The three lowest ³Pᵉ levels of He, with the nucleus screened at κ = 0.008

Two electrons move in continuous space around a fixed nucleus of charge 2. In atomic units,
H = p₁²/2 + p₂²/2 − 2exp(−0.008r₁)/r₁ − 2exp(−0.008r₂)/r₂ + 1/r₁₂.
The ³Pᵉ sector has L = 1, even parity and antisymmetry in the positions of 1 and 2. It has no s orbitals, so its continuum starts at E∞, the screened 2p energy of He⁺. Enclose its lowest levels E₁ ≤ E₂ ≤ E₃, relative to the binding energies Bₖ = E∞ − Eₖ, taking the bound on E₄ from a homotopy.

Bounds and the final ranges are rounded outwards (lower ends down, upper ends up), but Ritz values along the path to the nearest. Gaps, shortfalls and margins come from the printed numbers, unless stated otherwise.

The start. Dropping 1/r₁₂ leaves H(0), two electrons in −2exp(−0.008r)/r. Counting nodes in interval arithmetic gives −0.4841587439 ≤ E∞ ≤ −0.4841587437. Every other orbital with l ≥ 1 lies above −0.21, and twice that exceeds E∞, so below E∞ one electron stays in 2p. Screening raises a level by between 0 and 0.016:
orbital | Coulomb | screened ≥ | Coulomb + 0.016
2p | −0.500000 | −0.484159 | −0.484000
3p | −0.222222 | −0.206617 | −0.206222
4p | −0.125000 | −0.109713 | −0.109000
5p | −0.080000 | −0.065111 | −0.064000
6p | −0.055556 | −0.041134 | −0.039556
7p | −0.040816 | −0.026925 | −0.024816
8p | −0.031250 | −0.017943 | −0.015250
9p | −0.024691 | −0.012012 | −0.008691
10p | −0.020000 | −0.007985 | −0.004000
11p | −0.016529 | −0.005210 | −0.000529
12p | −0.013889 | −0.003288 | 0.002111
Adding E∞, the lowest ³Pᵉ levels of H(0) are at least −0.96832 (2p²), −0.69078 (2p3p), −0.59388 (2p4p), −0.54927 (2p5p), −0.52530 (2p6p), −0.51109 (2p7p), −0.50211 (2p8p), −0.49618 (2p9p), −0.49215 (2p10p), −0.48937 (2p11p) and −0.48745 (2p12p).

The homotopy. H(t) = H(0) + t/r₁₂ increases with t, so a lower bound on a level holds for all later t. Each step picks a t at which level j is still under the known bound ρ on level j + 1, and bounds level j by Temple's inequality, Eⱼ ≥ ⟨H⟩ − σ²/(ρ − ⟨H⟩), for a function of 123 terms with variance σ². It starts from H(0)'s level 11, and rounds each bound down:
t | known | ⟨H(t)⟩ | σ² | new
0.14 | E₁₁ ≥ −0.48745 | −0.487499 | 5.19e-9 | E₁₀ ≥ −0.48761
0.275 | E₁₀ ≥ −0.48761 | −0.487718 | 1.63e-8 | E₉ ≥ −0.48787
0.415 | E₉ ≥ −0.48787 | −0.488013 | 2.99e-8 | E₈ ≥ −0.48823
0.56 | E₈ ≥ −0.48823 | −0.488421 | 4.26e-8 | E₇ ≥ −0.48865
0.715 | E₇ ≥ −0.48865 | −0.488887 | 5.12e-8 | E₆ ≥ −0.48911
0.885 | E₆ ≥ −0.48911 | −0.489305 | 5.25e-8 | E₅ ≥ −0.48958
1 | E₅ ≥ −0.48958 | −0.492354 | 6.25e-8 | E₄ ≥ −0.49238
So the index falls from 11 to 4, and that level's Ritz value at t = 1 is −0.49235.

The lowest Ritz values along the path, in the homotopy's space of 123 terms:
t | E₁ | E₂ | E₃ | E₄ | E₅
0 | −0.96832 | −0.69077 | −0.59387 | −0.54927 | −0.52529
0.25 | −0.88875 | −0.64493 | −0.56733 | −0.53202 | −0.51325
0.5 | −0.81403 | −0.60384 | −0.54357 | −0.51669 | −0.50263
0.75 | −0.74409 | −0.56768 | −0.52280 | −0.50341 | −0.49353
1 | −0.67889 | −0.53662 | −0.50525 | −0.49235 | −0.48611

Temple and Lehmann. Take the bound on E₄ as ρ = −0.49238. No level lies between E₃ and ρ, so (H − E₃)(H + 0.49238) ≥ 0. Any ψ with ⟨H⟩ < −0.49238 and variance σ² then gives E₃ ≥ ⟨H⟩ − σ²/(−0.49238 − ⟨H⟩). Temple's bound uses the third Rayleigh–Ritz function, and Lehmann's the function that maximizes the right-hand side, among
ψ = AP(Ω) exp(−r₁ − 0.19r₂) + AP(Ω − 2) exp(−1.5r₁ − 1.5r₂) − (1 ↔ 2),
where wⱼ = xⱼ + iyⱼ, A = w₁z₂ − z₁w₂, and each P(n) is any polynomial of degree n in r₁, r₂, r₁₂ (absent for n < 0). The table gives the Ritz upper bound, that function's variance, the two lower bounds, and the gap from Lehmann to Ritz.
Ω | terms | Ritz | σ² | Temple | Lehmann | gap/B₃ | seconds
1 | 4 | −0.207 | 0.0421 | – | – | – | 0.07
2 | 11 | −0.4996 | 4.56e-4 | −0.563 | −0.5085 | 0.42 | 0.2
3 | 23 | −0.50326 | 8.44e-4 | −0.581 | −0.5056 | 0.11 | 0.3
4 | 42 | −0.50484 | 3.85e-4 | −0.536 | −0.50534 | 0.024 | 0.6
5 | 69 | −0.50519 | 7.99e-5 | −0.5115 | −0.50532 | 0.0062 | 1
6 | 106 | −0.505241 | 1.16e-5 | −0.50615 | −0.505290 | 0.0023 | 2
7 | 154 | −0.505246 | 1.46e-6 | −0.50536 | −0.505264 | 8.5e-4 | 5
Up to Ω = 1 the Ritz value exceeds −0.49238, so no lower bound is given. At Ω = 3, by the unrounded values, Lehmann gives up about 0.0067 in ⟨H⟩ to cut σ² from 8.44e-4 to 3.74e-5. Interval arithmetic certifies −0.505264 ≤ E₃ ≤ −0.505246, and the upper bound gives the scale B₃ ≈ 0.02109.

A certificate of 10 terms:
ψ = (r₂ + 0.305r₁₂ − 0.248r₂² − 0.0723r₂r₁₂ + 0.0115r₂³ + 0.00396r₂²r₁₂ − 0.0000189r₁r₂r₁₂ − 0.0000521r₁r₂³ + 0.0000535r₁r₂²r₁₂ − 0.0000247r₂²r₁₂²) A exp(−r₁ − 0.19r₂) − (1 ↔ 2)
has ⟨H⟩ ≈ −0.496804 and σ² ≈ 3.85e-5. Subtracting 3.85e-5/0.004424 gives E₃ ≥ −0.50551, which is 0.013 B₃ short of the upper bound. Refitting without each term in turn, with unrounded coefficients, multiplies the shortfall by 4.6, 1.4, 9.1, 1.6, 10, 1.5, 1.0, 1.1, 1.1, 1.2.

Uncertified moments of three trial functions for E₃, where a cusp is the mean logarithmic slope of ψ/A at contact:
function | Ritz, Ω = 3 | Lehmann, Ω = 3 | Ritz, Ω = 7
⟨r₁⟩ = ⟨r₂⟩ | 13.01 | 18.94 | 11.45
⟨r₁₂⟩ | 23.69 | 35.48 | 20.62
⟨1/r₁₂⟩ | 0.05232 | 0.02994 | 0.06345
cusp in r₁ (Kato's value: −1) | −1.005 | −0.9999 | −0.9993
cusp in r₁₂ (Kato's value: 0.25) | 0.219 | 0.125 | 0.249

Level 2. The lower bound on E₃, rounded down, now serves as ρ = −0.5053, with
ψ = AP(Ω) exp(−r₁ − 0.56r₂) + AP(Ω − 2) exp(−1.5r₁ − 1.5r₂) − (1 ↔ 2).
Ω | terms | Ritz | σ² | Temple | Lehmann | gap/B₂ | seconds
1 | 4 | −0.5146 | 0.00812 | −1.39 | −0.69 | 3.3 | 0.06
2 | 11 | −0.5347 | 7.11e-4 | −0.559 | −0.5424 | 0.15 | 0.1
3 | 23 | −0.53640 | 1.60e-4 | −0.5416 | −0.53714 | 0.014 | 0.3
4 | 42 | −0.536604 | 1.37e-5 | −0.53705 | −0.536660 | 0.0011 | 0.6
5 | 69 | −0.5366184 | 1.26e-6 | −0.536659 | −0.5366226 | 8.0e-5 | 1
6 | 106 | −0.53661925 | 7.66e-8 | −0.5366217 | −0.53661956 | 5.9e-6 | 3
7 | 154 | −0.536619293 | 5.69e-9 | −0.53661948 | −0.536619345 | 9.9e-7 | 5
At Ω = 2, by the unrounded values, Lehmann gives up about 7.1e-4 in ⟨H⟩ to cut σ² from 7.11e-4 to 2.40e-4. So −0.536619345 ≤ E₂ ≤ −0.536619293, and the upper bound gives the scale B₂ ≈ 0.05246.

A certificate of 9 terms:
ψ = (1 − 0.069r₁ + 0.19r₁₂ − 0.038r₂² − 0.046r₂r₁₂ − 0.00048r₂⁴ + 0.000081r₁r₂³) A exp(−r₁ − 0.56r₂) + (0.99 + 0.4r₂r₁₂) A exp(−1.5r₁ − 1.5r₂) − (1 ↔ 2)
has ⟨H⟩ ≈ −0.53624 and σ² ≈ 9.95e-5. Subtracting 9.95e-5/0.03094 gives E₂ ≥ −0.5395, which is 0.055 B₂ short of the upper bound. Refitted without each term in turn, the shortfall grows by factors of 6.5, 1.8, 3.6, 2.4, 3.9, 3.0, 1.1, 2.3, 1.5.

What mattered for E₂. With the space at Ω = 6 restricted in one way at a time, the unrounded bounds lie this far from the unrounded Ritz value at Ω = 7, in units of B₂:
restriction | terms | Ritz above | Lehmann below
full space | 106 | 7.8e-7 | 4.9e-6
without exp(−1.5r₁ − 1.5r₂) | 84 | 4.5e-6 | 3.0e-4
no r₁₂ in P | 37 | 0.021 | 0.091
even powers of r₁₂ in P | 64 | 2.9e-4 | 0.029
P linear in r₁₂ | 64 | 3.0e-5 | 0.0024
P quadratic in r₁₂ | 83 | 1.0e-6 | 6.0e-5

Level 1. The lower bound on E₂, rounded down, now serves as ρ = −0.537, with
ψ = AP(Ω) exp(−r₁ − r₂) + AP(Ω − 2) exp(−2.2r₁ − 2.2r₂) − (1 ↔ 2).
Ω | terms | Ritz | σ² | Temple | Lehmann | gap/B₁ | seconds
0 | 1 | −0.64 | 0.0257 | −0.89 | −0.89 | 1.3 | 0.03
1 | 3 | −0.674 | 0.00357 | −0.701 | −0.688 | 0.072 | 0.06
2 | 8 | −0.67857 | 4.20e-4 | −0.6816 | −0.67948 | 0.0047 | 0.2
3 | 16 | −0.678858 | 5.58e-5 | −0.67926 | −0.678953 | 4.9e-4 | 0.3
5 | 47 | −0.67889159 | 7.08e-7 | −0.6788966 | −0.6788930 | 7.2e-6 | 1
7 | 104 | −0.678891748 | 3.50e-9 | −0.678891773 | −0.678891759 | 5.6e-8 | 3
So −0.678891759 ≤ E₁ ≤ −0.678891748, and the upper bound gives the scale B₁ ≈ 0.1947.

A certificate of 8 terms:
ψ = (1 + 0.225r₁₂ + 0.0822r₂² − 0.011r₁r₂ − 0.00598r₁₂² + 0.00929r₂³ − 0.0176r₁r₂² + 0.0122r₁r₂r₁₂) A exp(−r₁ − r₂) − (1 ↔ 2)
has ⟨H⟩ ≈ −0.678708 and σ² ≈ 4.47e-5. Subtracting 4.47e-5/0.141708 gives E₁ ≥ −0.67903, which is 7.1e-4 B₁ short of the upper bound. Refitted without each term in turn, the shortfall grows by factors of 280, 68, 7.9, 1.3, 2.1, 2.9, 9.3, 15.

Where the slack in E₁ is. By quadrature, each range of the larger distance holds these shares of the Ritz function's probability and variance:
max(r₁, r₂) | probability at Ω = 5 | σ² at Ω = 2 | σ² at Ω = 5
below 1 | 0.1% | 17.2% | 6.4%
1 to 2 | 4.9% | 21.2% | 27.1%
2 to 5 | 74.0% | 46.7% | 56.5%
5 to 10 | 20.8% | 13.9% | 7.4%
above 10 | 0.2% | 1.0% | 2.6%

What the starting level buys:
start at t = 0 | steps in t | E₄ ≥ | margin over E₃'s upper bound, in B₃
E₄ ≥ −0.54927 | none | −0.54927 | too low
E₅ ≥ −0.5253 | 0.35 | −0.52614 | too low
E₆ ≥ −0.51109 | 0.29, 0.58 | −0.51256 | too low
E₇ ≥ −0.50211 | 0.245, 0.49, 0.745 | −0.50403 | 0.058
E₈ ≥ −0.49618 | 0.215, 0.425, 0.64, 0.865 | −0.49838 | 0.33
E₉ ≥ −0.49215 | 0.185, 0.365, 0.55, 0.745, 0.955 | −0.49451 | 0.51
E₁₀ ≥ −0.48937 | 0.16, 0.315, 0.48, 0.645, 0.825, 1 | −0.49242 | 0.61
E₁₁ ≥ −0.48745 | 0.14, 0.275, 0.415, 0.56, 0.715, 0.885, 1 | −0.49238 | 0.61

What follows. One unit of energy is about 27.211 eV, and the approximate values come from the lower ends. The last 2 columns show how far each lower bound falls short of the best upper one, divided by that level's scale.
k | Bₖ | ≈ Bₖ in eV | H(0) | Lehmann
1 | 0.194733004 to 0.194733016 | 5.30 | 1.5 | 5.6e-8
2 | 0.052460549 to 0.052460602 | 1.43 | 2.9 | 9.9e-7
3 | 0.021087 to 0.021106 | 0.574 | 4.2 | 8.5e-4
The fourth ³Pᵉ level is bound by at most 0.0083.